Quantum free energy of a double well with a promoting mode at T = 1

With ħ and Boltzmann's constant 1, H = (p_x² + p_y²)/2 + V on the whole plane, and V = −(1/2)x² + 2y² + (x² − y)² + (1/2)x⁴. Bound F = −T ln Z, where Z = tr e^(−H/T).

Bounds are rounded outwards (lower ones down, upper ones up), and the gaps between them come from the printed numbers, unless stated otherwise.

Expanded, V = (3/2)x⁴ − 2x²y − (1/2)x² + 3y².

Take a Gaussian state centred at (0, 1/12) with covariances [1/3, 0; 0, 1/4] in position and [17/13, 0; 0, 19/13] in momentum. By Wick, ⟨x⁴⟩ = 1/3, ⟨x²y⟩ = 1/36, ⟨x²⟩ = 1/3 and ⟨y²⟩ = 37/144, so ⟨H⟩ = 18/13 + 1/2 − 1/18 − 1/6 + 37/48 = 4555/1872. The covariances' product has eigenvalues (n + ½)² = 19/52, 17/39, and those Bose occupations give the entropy S = Σ[(n + 1)ln(n + 1) − n ln n] ≈ 0.8116. Any state has ⟨H⟩ − TS ≥ F (Gibbs–Bogoliubov), so F ≤ 1.6217.

Oscillator states |n,m⟩ of frequencies 2 and 17/7 about (0, 1/7) have ⟨H⟩ ≈ 0.562500n² + 1.16964n + 2.44958m + 1.87084, whose lowest values are 1.871, 3.603, 4.320, 6.053, 6.460, 6.770. By Peierls's inequality their Boltzmann factors sum to at most Z, so all those with n, m ≤ 17 together give F ≤ 1.6090.

From below, V = (9/10)x² + 2y² − (4/5)y − 17/50 + P with P = (x² − y − 2/5)² + (1/2)(x² − 3/5)² ≥ 0. Dropping P lowers every level, and leaves a harmonic well with floor −21/50 at (0, 1/5) and ω² = 9/5, 4. The floor plus Σ T ln(2 sinh(ω/2T)), about −0.42000 + 0.36780 + 0.85459, gives F ≥ 0.8023.

Golden–Thompson, tr e^(A+B) ≤ tr e^A e^B, puts F above its classical value: Z ≤ (T/2π) ∫e^(−V/T). The first factor is 0.15915, and interval arithmetic puts the integral at most 2.1211, so F ≥ 1.0859.

Jensen's inequality for paths about their centroid (Feynman–Hibbs) smears V with variance 1/(12T) = 1/12 into (3/2)x⁴ − 2x²y + (1/4)x² + 3y² − (1/6)y + 23/96. The same formula then bounds Z from below, with an integral of at least 1.32756, so F ≤ 1.5546.

Another split, picked for its gap in a larger basis, is V = 5x² + 2y² − 3y − 43/8 + P with P = (x² − y − 3/2)² + (1/2)(x² − 5/2)². Now keep P, and let Π project on the harmonic well's states of few quanta. The levels of ΠHΠ bound F from above. Replacing P by the smaller PΠ(ΠPΠ)⁻¹ΠP (Bazley–Fox) bounds it from below, and changes only finitely many harmonic levels, so the rest sum exactly. Gaps are relative to the estimated mean energy above V's minimum, Δ ≈ 2.44.
quanta | states | F ≥ | F ≤ | gap/Δ | time
1 | 3 | −0.792 | 2.258 | 125% | <0.01 s
2 | 6 | 0.621 | 1.748 | 46% | <0.01 s
4 | 15 | 1.489 | 1.534 | 1.8% | <0.01 s
6 | 28 | 1.5215 | 1.5250 | 0.14% | <0.01 s
8 | 45 | 1.52274 | 1.52296 | 0.0090% | 0.01 s
12 | 91 | 1.5227993 | 1.5228040 | 0.00019% | 0.03 s
16 | 153 | 1.5228002 | 1.5228004 | 8.2×10⁻⁶% | 0.05 s
With 28 states the first levels lie in [1.8138, 1.8146], [3.454, 3.461], [4.176, 4.180], [5.79, 5.81], [5.88, 5.91], [6.55, 6.58]. With the first split, 45 states would leave an unrounded gap of 0.39% of Δ. That split's harmonic bound beats the first row's lower bound.

These are the bounds on F over a range of temperatures, with each simple method's parameters chosen anew.
T | harmonic: F ≥ | classical: F ≥ | 153 states | Gaussian: F ≤ | Peierls: F ≤ | Hibbs: F ≤
2 | −0.992 | −0.147 | [0.126, 0.127] | 0.334 | 0.298 | 0.134
1 | 0.802 | 1.085 | [1.522, 1.523] | 1.622 | 1.609 | 1.555
1/2 | 1.224 | 1.108 | [1.790, 1.791] | 1.843 | 1.844 | 1.928
1/4 | 1.283 | 0.825 | [1.813, 1.814] | 1.859 | 1.858 | 2.412